Two-electron density-matrix bounds for PtH₆²⁻, (18e, 12o)

The model geometry is Oh, with these bond lengths in Å: each Pt–H 1.63. H is the Coulomb Hamiltonian of 18 electrons in the 12 natural orbitals of a ¹Ag CASSCF/def2-SVP (core potential on Pt) solution, with 4 inner orbitals (1 ag, 1 b₁u, 1 b₂u, 1 b₃u) kept full. This finite model is defined by its integrals in double precision, and its lower bounds say nothing about the continuum.

Orbitals (D2h labels; main atomic weights):
1 (b₁g), 2 (b₂g), 3 (b₃g): Pt 5d
4 (ag): σ(Pt–H); H 1s 79%, Pt 6s 19%
5 (b₁u): nonbonding; H1/H4 1s 93%
6 (b₂u): nonbonding; H2/H5 1s 93%
7 (b₃u): nonbonding; H3/H6 1s 93%
8 (ag): σ(Pt–H); Pt 5d 65%, H2/H5 1s 20%
9 (ag): σ(Pt–H1, Pt–H4); Pt 5d 65%, H1/H4 1s 23%
10 (ag): σ*(Pt–H); H1/H4 1s 36%, Pt 5d 35%
11 (ag): σ*(Pt–H3, Pt–H6); H3/H6 1s 42%, Pt 5d 35%
12 (ag): σ*(Pt–H); Pt 6s 54%, H 1s 16%, non-valence 30%

The determinant Φ with occupations |222222222000⟩ lies at −121.6517 hartree. E is H's lowest singlet eigenvalue, in millihartree (mEh) from there, and −E will be called the correlation energy. How closely does each positivity condition bound E, and what does it forbid?

Energy bounds are rounded outwards (lower ones down, upper ones up). The gaps and percentages that follow come from the printed numbers, and are rounded down where marked ≥.

⟨H⟩ is linear in the one- and two-electron density matrices (the moments), so its minimum under conditions that every state obeys is a lower bound, here certified in interval arithmetic. The minimizing moments are called the optimum. With annihilators a, occupations n = a†a and their total N, ⟨B†B⟩ ≥ 0 for any linear combination B of monomials aa (D), a†a† (Q) or a†a (G). For aaa (T1) or a†aa (T2), the three-electron terms cancel in ⟨B†B + BB†⟩ ≥ 0. The moments are spin-invariant, and obey the sum rules ⟨X(N − 18)⟩ = ⟨XS_z⟩ = 0 for X = 1 or a†a. So the 18 electrons form 45 singlet and 108 triplet pairs, and the 6 holes 6 and 9. The 969 distinct moments fill blocks of these sizes.
operators | Ag | B₁g | B₂g | B₃g | Au | B₁u | B₂u | B₃u
D, Q, spin 0 | 27 | 8 | 8 | 8 | 3 | 8 | 8 | 8
D, Q, spin 1 | 15 | 8 | 8 | 8 | 3 | 8 | 8 | 8
G, spin 0 | 42 | 16 | 16 | 16 | 6 | 16 | 16 | 16
G, spin 1 | 42 | 16 | 16 | 16 | 6 | 16 | 16 | 16
T1, spin 1/2 | 114 | 69 | 69 | 69 | 44 | 69 | 69 | 69
T1, spin 3/2 | 24 | 29 | 29 | 29 | 22 | 29 | 29 | 29
T2, spin 1/2 | 348 | 208 | 208 | 208 | 132 | 208 | 208 | 208
T2, spin 3/2 | 138 | 98 | 98 | 98 | 66 | 98 | 98 | 98

H couples Φ by V = 71 mEh to a function with occupations |222222022020⟩ that lies Δ = 876 above it, so those two alone reach about Δ/2 − √(V² + Δ²/4) = −5.7. Full CI (2,197 ¹Ag functions) gives a state Ψ with the leading weights |222222222000⟩ 0.955, |222222022020⟩ 0.0052, |222222211110⟩ 0.0039, |222202222200⟩ 0.0038, |222222220200⟩ 0.0030, |222222202020⟩ 0.0030 and occupations 1.999, 1.999, 1.999, 1.995, 1.986, 1.986, 1.986, 1.979, 1.979, 0.041, 0.041, 0.011. Ψ proves E ≤ −57.2509 and is numerically exact, so a lower bound's gap to that is its own slack. Among cheaper upper bounds, CISD (91 functions) gives −55.0, CISDT (368 functions) gives −55.96 and CISDTQ (1,088 functions) gives −57.223.

In the ladder, Pauli caps each spin orbital at one electron. An eigenvalue is the least value of a condition's mean square over B with coefficients of norm 1, and the last column has those below −10⁻⁵ of the next two conditions, at each optimum.
conditions | E ≥ | gap | gap over −E | seconds | eigenvalues
D | −9808 | 9750.7491 | 17032% | 1.1 | Q −3.9, G −29
D+Pauli | −8334 | 8276.7491 | 14457% | 1.1 | Q −1.0, G −13
DQ | −179.5 | 122.2491 | 214% | 1.5 | G −0.46, T1 −0.093
DG | −87.1 | 29.8491 | 52% | 1.5 | Q −0.077, T1 −0.066
DQG | −60.26 | 3.0091 | 5.3% | 2.3 | T1 −0.00095, T2 −0.0036
DQG+T1 | −59.84 | 2.5891 | 4.5% | 5.8 | T2 −0.0029
DQG+T2 | −57.3716 | 0.1207 | 0.21% | 35 | –
DQG+T1+T2 | −57.3716 | 0.1207 | 0.21% | 44 | –

D alone lets orbital 8 [σ(Pt–H)] hold 4.61 electrons, and Pauli closes 15% of the D gap.

The D+Pauli optimum violates Q, for example on orbitals 2 [Pt 5d] and 9 [σ(Pt–H1, Pt–H4)]. For B = a†₂↑a†₉↑, B†B = (1−n₂↑)(1−n₉↑) = 1 − n₂↑ − n₉↑ + n₂↑n₉↑ has the rounded mean 0.000 in Ψ, but −0.799 in that optimum. In all, Q closes 99% of the D+Pauli gap. Imposing this inequality alone gives E ≥ −8305, or 0.4% of the gain from Q. All of Q on these 2 orbitals gives E ≥ −8288, or 0.6% of that gain.

The DQ optimum violates G, for example on orbital 12 [σ*(Pt–H)]. For B = a†₁₂↑a₁₂↓, B†B = (1−n₁₂↑)n₁₂↓ = n₁₂↓ − n₁₂↑n₁₂↓ has the mean 0.004 in Ψ, but −0.015 in that optimum. In all, G closes 98% of the DQ gap. Imposing this inequality alone gives E ≥ −178.3, or 1.0% of the gain from G.

The DG optimum violates Q, for example on orbitals 5, 6 [nonbonding] and 10 [σ*(Pt–H)]. Take B₁ = a†₁₀↑a†₁₀↓, B₂ = a†₅↑a†₅↓ and B₃ = a†₆↑a†₆↓.
rounded mean of | Ψ | DG
B₁†B₁ = (1−n₁₀↑)(1−n₁₀↓) = 1 − n₁₀↑ − n₁₀↓ + n₁₀↑n₁₀↓ | 0.972 | 0.951
B₂†B₂ = (1−n₅↑)(1−n₅↓) = 1 − n₅↑ − n₅↓ + n₅↑n₅↓ | 0.007 | 0.006
B₃†B₃ = (1−n₆↑)(1−n₆↓) = 1 − n₆↑ − n₆↓ + n₆↑n₆↓ | 0.007 | 0.006
B₁†B₂ = a₁₀↓a₁₀↑a†₅↑a†₅↓ = a†₅↑a†₅↓a₁₀↓a₁₀↑ | −0.061 | −0.097
B₁†B₃ = a₁₀↓a₁₀↑a†₆↑a†₆↓ = a†₆↑a†₆↓a₁₀↓a₁₀↑ | −0.046 | −0.069
B₂†B₃ = a₅↓a₅↑a†₆↑a†₆↓ = a†₆↑a†₆↓a₅↓a₅↑ | 0.001 | −0.005
For B = B₁ + 5B₂ + 4B₃, the last column gives ⟨B†B⟩ = 0.951 + 25×0.006 + 16×0.006 − 10×0.097 − 8×0.069 − 40×0.005 = −0.525, against 0.321 in Ψ. In all, Q closes 90% of the DG gap. Imposing this 3×3 block alone gains next to nothing. All of Q on these 3 orbitals gives E ≥ −86.7, or 1.5% of the gain from Q.

T1 closes 14% of the DQG gap. Its eigenvalue −0.00095 at that optimum belongs to B = 0.34 a₁₂↓a₁₁↑a₈↑ + 0.34 a₁₂↓a₁₀↑a₉↑ + 0.25 a₁₁↓a₁₀↑a₈↑ − 0.25 a₁₁↑a₁₀↓a₈↑ − 0.25 a₁₀↓a₁₀↑a₉↑ + …

The DQG optimum violates T2, for example on orbitals 8 [σ(Pt–H)], 9 [σ(Pt–H1, Pt–H4)], 10 [σ*(Pt–H)] and 11 [σ*(Pt–H3, Pt–H6)]. Take B₁ = a†₈↓a₁₁↑a₉↑, B₂ = a†₉↓a₁₁↑a₈↑ and B₃ = a†₈↓a₁₀↑a₈↑ (braces are anticommutators).
rounded mean of | Ψ | DQG
{B₁†, B₁} = (1−n₈↓)n₉↑n₁₁↑ + n₈↓(1−n₉↑)(1−n₁₁↑) = n₈↓ − n₈↓n₉↑ − n₈↓n₁₁↑ + n₉↑n₁₁↑ | 0.0086 | 0.0099
{B₂†, B₂} = n₈↑(1−n₉↓)n₁₁↑ + (1−n₈↑)n₉↓(1−n₁₁↑) | 0.0038 | 0.0040
{B₃†, B₃} = n₈↑(1−n₈↓)n₁₀↑ + (1−n₈↑)n₈↓(1−n₁₀↑) | 0.0043 | 0.0039
{B₁†, B₂} = −[n₁₁↑ + (1−n₁₁↑)]a†₉↑a†₉↓a₈↓a₈↑ = −a†₉↑a†₉↓a₈↓a₈↑ | −0.0015 | −0.0019
{B₁†, B₃} = [(1−n₈↓) + n₈↓]a†₉↑a†₁₁↑a₁₀↑a₈↑ = a†₉↑a†₁₁↑a₁₀↑a₈↑ | −0.0053 | −0.0065
{B₂†, B₃} = −[n₈↑ + (1−n₈↑)]a†₈↓a†₁₁↑a₁₀↑a₉↓ = −a†₈↓a†₁₁↑a₁₀↑a₉↓ | 0.0002 | −0.0008
For B = B₁ + B₂ + 2B₃, the last column gives ⟨B†B + BB†⟩ = 0.0099 + 0.0040 + 4×0.0039 − 2×0.0019 − 4×0.0065 − 4×0.0008 = −0.0035, against 0.0062 in Ψ. In all, T2 closes 96% of the DQG gap. Imposing this 3×3 block alone gives E ≥ −60.22, or 1.4% of the gain from T2. All of T2 on these 4 orbitals gives E ≥ −60.03, or 8.0% of that gain.

T2 closes 95% of the DQG+T1 gap. Its eigenvalue −0.0029 at that optimum belongs to B = 0.29 n₇↑a₁₁↑ + 0.28 n₇↓a₁₁↑ − 0.23 a†₁₀↓a₁₁↓a₁₀↑ + 0.23 n₁₀↑a₁₁↑ + 0.22 a†₉↑a₁₀↑a₈↑ + …

The optima's moments, here and above, are uncertified. In this selection, n with no arrow counts both spins, and S is an orbital's spin.
rounded mean of | Ψ | DQG+T1+T2 | DQG+T1 | DQG | DQ
n₁, n₂, n₃ | 1.999 | 1.999 | 1.998 | 1.998 | 1.994
n₄ | 1.995 | 1.995 | 1.995 | 1.995 | 1.949
n₅, n₆, n₇ | 1.986 | 1.986 | 1.985 | 1.985 | 1.981
n₈, n₉ | 1.979 | 1.979 | 1.977 | 1.977 | 1.935
n₁₀, n₁₁ | 0.041 | 0.041 | 0.045 | 0.046 | 0.094
n₁₂ | 0.011 | 0.011 | 0.012 | 0.011 | 0.065
a†₁₁↑a†₁₁↓a₇↓a₇↑ | −0.071 | −0.071 | −0.072 | −0.072 | −0.110
a†₁₀↑a†₁₀↓a₅↓a₅↑ | −0.061 | −0.062 | −0.062 | −0.061 | −0.094
a†₁₁↑a†₁₁↓a₈↓a₈↑ | −0.055 | −0.055 | −0.062 | −0.063 | −0.136
S₁₀·S₁₁ | −0.005 | −0.005 | −0.005 | −0.005 | −0.002

So −57.3716 ≤ E ≤ −57.2509. CISD provably holds at least 55.0/60.26 ≥ 91.2% of the correlation energy by DQG, and 55.0/57.3716 ≥ 95.8% by DQG+T1+T2.